Squares of spin sums for a Heisenberg magnet on a graph of six sites and eleven bonds

Site i has spin sᵢ and spin vector Sᵢ (ħ = 1). Enclose the lowest eigenvalue E₀ of
  (a) H = S₁·S₂ − S₁·S₃ − S₂·S₄ − S₂·S₅ − S₂·S₆ + 2S₃·S₄ + 2S₃·S₅ + 2S₃·S₆ + S₄·S₅ + S₄·S₆ + S₅·S₆, with spin 2 on sites 1, 2 and 3; 5/2 on sites 4, 5 and 6
  (b) H = S₁·S₂ + S₁·S₃ + 3S₂·S₄ + 3S₂·S₅ + 3S₂·S₆ + 3S₃·S₄ + 3S₃·S₅ + 3S₃·S₆ + 3S₄·S₅ + 3S₄·S₆ + 3S₅·S₆, with spin 5/2 on sites 1, 4, 5 and 6; 2 on sites 2 and 3
  (c) H = S₁·S₂ + S₁·S₃ + S₂·S₄ + S₂·S₅ + S₂·S₆ + S₃·S₄ + S₃·S₅ + S₃·S₆ + 2S₄·S₅ + 2S₄·S₆ + 2S₅·S₆, with all spins 1

Bounds are rounded outwards (lower ones down, upper ones up). Percentages come from the rounded numbers as printed, and those for product states are rounded up.

(a) Each Sᵢ² is a number, so any diagonal may be added to the matrix of couplings. The diagonal (2, 4, 7, 1, 1, 1) makes it positive semidefinite:
  2H + 2S₁² + 4S₂² + 7S₃² + S₄² + S₅² + S₆² = (1/2)(2S₁ + S₂ − S₃)² + (−S₂ + 2S₃ + S₄ + S₅ + S₆)² + (5/2)(S₂ + S₃)².
So E₀ ≥ −[2·6 + 4·6 + 7·6 + 35/4 + 35/4 + 35/4]/2 = −417/8 = −52.125.

For an upper bound, take coherent spins in a plane, with sites 1 to 6 at 0°, 180°, 0°, 210°, 210°, 120°. Each bond gives its coupling times sᵢsⱼ times a cosine. Leaving out any zeros, ⟨H⟩ = 4·(−1) − 4 − 5·(√3/2) − 5·(√3/2) − 5·(1/2) + 10·(−√3/2) + 10·(−√3/2) + 10·(−1/2) + 25/4 = −37/4 − 15√3 ≤ −35.2307. For classical vectors of lengths sᵢ the same identity gives H ≥ −283/8, so no product state is more than 0.5% deeper.

To do better, take the state with
  S₁ + S₃ (spin 4) and S₂ + S₄ + S₅ + S₆ (spin 19/2) coupled to spin 11/2 up, with scalar product −42 and ⟨S₁ᶻ⟩ = ⟨S₃ᶻ⟩ = −22/13, ⟨S₂ᶻ⟩ = 462/247, ⟨S₄ᶻ⟩ = ⟨S₅ᶻ⟩ = ⟨S₆ᶻ⟩ = 1155/494
In a group of sites at its largest spin p, Sᵢ acts as sᵢ/p times the group's spin, and an inner bond gives sᵢsⱼ. The moments follow from a rule: if spins p and q are coupled to total spin S with Sᶻ = S, the first has the mean z component [S(S+1) + p(p+1) − q(q+1)]/(2S + 2). This gives ⟨H⟩ = −84/19 − 4 − 5 − 5 − 5 + 2·(−105/19) + 2·(−105/19) + 2·(−105/19) + 25/4 + 25/4 + 25/4 = −2875/76 ≤ −37.8289.

Hence −52.125 ≤ E₀ ≤ −37.8289, a gap of 38% of the trial energy's depth below the spectrum's mean (at 0). Numerically (uncertified) E₀ ≈ −40.4658, so the lower bound has 82% of the slack.

(b) The diagonal (2, 7, 7, 3, 3, 3) makes the couplings positive semidefinite:
  2H + 2S₁² + 7S₂² + 7S₃² + 3S₄² + 3S₅² + 3S₆² = (1/2)(2S₁ + S₂ + S₃)² + 3(S₂ + S₃ + S₄ + S₅ + S₆)² + (7/2)(S₂ − S₃)².
So E₀ ≥ −[2·(35/4) + 7·6 + 7·6 + 3·(35/4) + 3·(35/4) + 3·(35/4)]/2 = −721/8 = −90.125. Not every square can vanish:
  (2S₁ + S₂ + S₃)² ≥ 5. With A = S₁ and B = S₂ + S₃ it equals 2(A + B)² + 2A² − B², which is least when A + B, A and B have the spins 3/2, 5/2 and 4.
  (S₂ + S₃ + S₄ + S₅ + S₆)² ≥ 3/4, as its spin is at least 1/2.
  (S₂ − S₃)² ≥ 4. With A = S₂ and B = S₃ it equals −(A + B)² + 2A² + 2B², which is least when the spins are 4, 2 and 2.
This adds [(1/2)·5 + 3·(3/4) + (7/2)·4]/2, and E₀ ≥ −323/4 = −80.75.

For an upper bound, take coherent spins in a plane, with sites 1 to 6 at 0°, 180°, 180°, 270°, 30°, 30°. Then ⟨H⟩ = 5·(−1) + 5·(−1) + 15·(−√3/2) + 15·(−√3/2) + 15·(−√3/2) + 15·(−√3/2) + (75/4)·(−1/2) + (75/4)·(−1/2) + 75/4 = −10 − 30√3 ≤ −61.9615. For classical vectors the same identity gives H ≥ −499/8, so no product state is more than 0.7% deeper.

To do better, take the state with
  S₁ + S₅ (spin 5) and S₂ + S₃ (spin 4) coupled to spin 1 up, with scalar product −24 and ⟨S₁ᶻ⟩ = ⟨S₅ᶻ⟩ = 3/2, ⟨S₂ᶻ⟩ = ⟨S₃ᶻ⟩ = −1
  the singlet S₄·S₆ = −35/4
A bond between separate factors of the state gives ⟨Sᵢᶻ⟩⟨Sⱼᶻ⟩. This gives ⟨H⟩ = −6 − 6 + 3·(−6) + 3·(−6) + 3·(−35/4) = −297/4 = −74.25.

Hence −80.75 ≤ E₀ ≤ −74.25, a gap of 8.8% of the trial energy's depth below the spectrum's mean (at 0). Numerically E₀ ≈ −77.2608, so the lower bound has 54% of the slack.

(c) The diagonal (2, 2, 2, 2, 2, 2) makes the couplings positive semidefinite:
  2H + 2S₁² + 2S₂² + 2S₃² + 2S₄² + 2S₅² + 2S₆² = (1/2)(2S₁ + S₂ + S₃)² + (1/2)(S₂ + S₃ + 2S₄ + 2S₅ + 2S₆)² + (S₂ − S₃)².
So E₀ ≥ −[2·2 + 2·2 + 2·2 + 2·2 + 2·2 + 2·2]/2 = −12. Also
  (2S₁ + S₂ + S₃)² ≥ 2. With A = S₁ and B = S₂ + S₃ it equals 2(A + B)² + 2A² − B², which is least when the spins are 0, 1 and 1.
  (S₂ − S₃)² ≥ 2. With A = S₂ and B = S₃ it equals −(A + B)² + 2A² + 2B², which is least when the spins are 2, 1 and 1.
This adds [(1/2)·2 + 2]/2, and E₀ ≥ −21/2 = −10.5.

For an upper bound, take coherent spins in a plane, with sites 1 to 6 at 0°, 180°, 180°, 0°, 0°, 180°. Then ⟨H⟩ = −1 − 1 − 1 − 1 + 1 − 1 − 1 + 1 + 2 + 2·(−1) + 2·(−1) = −6. For classical vectors the same identity gives H ≥ −6, so this is a classical ground state.

To do better, take the state with
  S₁ + S₄ (spin 2) and S₂ + S₃ (spin 2) coupled to spin 0, with scalar product −6
  the singlet S₅·S₆ = −2
This gives ⟨H⟩ = −3/2 − 3/2 − 3/2 − 3/2 + 2·(−2) = −10.

Hence −10.5 ≤ E₀ ≤ −10, a gap of 5.0% of the trial energy's depth below the spectrum's mean (at 0). Numerically E₀ ≈ −10.0000, so the lower bound has all of the slack.